TE gap above band 1 of a hexagonal photonic crystal of round holes, with plane group p6mm

Light in the plane of an infinite crystal obeys −∇·(∇H/ε) = (2πν)² H, for the field perpendicular to the plane, where ν is 1 over the vacuum wavelength. The cell is spanned by two unit vectors 120° apart. With centres in fractional coordinates, ε = 1 in a disc of radius 0.38 centred at (0, 0); and ε = 6 elsewhere. Bound max ν₁(k) and min ν₂(k) over the Brillouin zone.

Bounds, including that on |k|, are rounded outwards (lower ones down, upper ones up). So are the percentages that bound gap/midgap, which come from the printed bounds on ν.

Wave vectors are listed in the reciprocal basis, so exp(2πi G·r) is periodic for integers G = (h, j), and |G|² = (4/3)[h² + hj + j²]. The discs fill f = π×0.38²/(√3/2) ≈ 0.5238 of the cell. So 1/ε has mean 0.6032 and Fourier coefficients (5/6) × f F S, where F = 2J₁(x)/x at x = 2π|G| × radius, and S is the mean of exp(−2πi G·r) over the centres. These are the first few, with each entry calculated from unrounded values:

G | G² | x | F | S | coefficient
(1, 0) | 4/3 | 2.76 | 0.307 | 1 | 0.1342
(1, 1) | 4 | 4.78 | −0.123 | 1 | −0.0537
(2, 0) | 16/3 | 5.51 | −0.124 | 1 | −0.0539
(2, 1) | 28/3 | 7.29 | 0.022 | 1 | 0.0097
(3, 0) | 12 | 8.27 | 0.064 | 1 | 0.0278
(2, 2) | 16 | 9.55 | 0.032 | 1 | 0.0138
(3, 1) | 52/3 | 9.94 | 0.012 | 1 | 0.0051

Write [g] for a function's matrix in the kept plane waves. Ritz's method, with [1/ε], gives upper bounds. By Cauchy–Schwarz, multiplication by a positive g is at least the operator that is [1/g]⁻¹ on those waves and 0 on the rest. Apply that to g = 1/ε − 1/c, with a constant c > 6. The omitted waves then decouple and see ε = c. So replacing [1/ε] by 1/c + [1/g]⁻¹ gives lower bounds, so long as each omitted wave has |k + G|² ≥ cν².

For example, at k = (1/2, 0) keep the two waves with |k + G|² = 1/3, the next having 1. The better standing wave puts 0.5238 − 0.1610 of its squared gradient in the discs, so its Ritz value is ν² ≈ (1/3)×(0.3628/1 + 0.6372/6), and ν₁ ≤ 0.396. For ν = 0.266, c ≈ 14.13, and the replacement's smaller eigenvalue is 1/c + 1/(0.3628×1.0762 + 0.6372×10.428) ≈ 0.2129, at least ν²/|k|² ≈ 0.2123. So ν₁ ≥ 0.266 there.

Symmetry and time reversal leave 1/12 of the zone, a triangle with corners Γ = (0, 0), M = (1/2, 0) and K = (1/3, 1/3). There |k| ≤ 0.6667, so c = (least omitted |G| − 0.6667)²/0.65², rounded down, serves up to ν = 0.65. The usual inverse rule, [ε]⁻¹, is the limit c → ∞, which has no such guarantee. Where a coarse search puts the edges:

waves | next G² | c | ν₁ at K | ν₂ at M | ν₂ by the inverse rule | time
19 | 28/3 | 13.5 | [0.316, 0.365] | [0.419, 0.482] | 0.434 | 6 ms
61 | 76/3 | 45.1 | [0.322, 0.337] | [0.435, 0.462] | 0.437 | 9 ms
199 | 76 | 153 | [0.3230, 0.3302] | [0.439, 0.453] | 0.440 | 58 ms
595 | 676/3 | 487 | [0.3233, 0.3275] | [0.4409, 0.4484] | 0.441 | 0.7 s

With 595 waves, the symmetry points and corners have:

k | vacuum ν² | ν₁ | ν₂
Γ | 0, 4/3 (×6) | [0.000, 0.001] | [0.608, 0.621]
M | 1/3 (×2) | [0.290, 0.295] | [0.440, 0.449]
K | 4/9 (×3) | [0.323, 0.328] | [0.474, 0.483]

The quadratic form is convex in k. So on a triangle, the top Ritz value in the centre's lowest state is greatest at a corner, and bounds ν₁ from above. Five triangles give ν₁ ≤ 0.375:

corners | its ν there
Γ, (1/4, 0), (1/6, 1/6) | 0.101, 0.184, 0.215
(1/6, 1/6), (1/3, 1/12), (1/4, 1/4) | 0.212, 0.265, 0.297
(1/4, 0), M, (1/6, 1/6) | 0.189, 0.352, 0.220
(1/4, 1/4), (1/3, 1/12), K | 0.292, 0.283, 0.369
(1/3, 1/12), M, K | 0.286, 0.316, 0.375

For ν₂, take the lower-bound form, replace it by its tangent in k at the centre, and add a large penalty, of rank one, on its own lowest state there. The least eigenvalue is then at most ν₂², and concave in k, so it's least at a corner. Five triangles give ν₂ ≥ 0.409:

corners | its ν there
Γ, (1/4, 0), (1/6, 1/6) | 0.602, 0.544, 0.546
(1/6, 1/6), M, K | 0.526, 0.409, 0.424
(1/4, 0), (1/3, 1/12), (1/6, 1/6) | 0.546, 0.475, 0.552
(1/4, 0), (3/8, 0), (1/3, 1/12) | 0.544, 0.478, 0.479
(3/8, 0), M, (1/3, 1/12) | 0.477, 0.421, 0.478

Now bisect the worst cell repeatedly, each half keeping its parent's bound if that is better.

triangles | max ν₁ ≤ | min ν₂ ≥ | gap/midgap ≥ | time
1 + 1 | 0.419 | 0.363 | not proved | 0.3 s
5 + 5 | 0.375 | 0.409 | 8.6% | 2.0 s
20 + 20 | 0.329 | 0.440 | 28.8% | 8.1 s
80 + 80 | 0.328 | 0.440 | 29.1% | 33 s

So 0.328 < ν < 0.440 has no TE mode. Conversely ν₁ ≥ 0.3233 at K and ν₂ ≤ 0.4484 at M, which encloses both edges and limits the ratio to 32.5%. Before rounding, the cutoff's uncertainty in those two levels makes up nearly all of the enclosures' combined width. Those two Ritz states hold 90% and 35% of their electric energy where ε = 6.

TM modes fill this gap: band 2 runs from below 0.319 at K to above 0.495 at Γ.

With 301 waves and other sizes:

radius | max ν₁ | min ν₂
0.32 | [0.296, 0.300] | [0.372, 0.383]
0.36 | [0.312, 0.317] | [0.416, 0.427]
0.4 | [0.337, 0.345] | [0.463, 0.475]
0.44 | [0.380, 0.396] | [0.507, 0.516]

Raising ε anywhere lowers every frequency, so 0.345 < ν < 0.416 stays free of TE modes even if each radius errs independently by up to 0.02.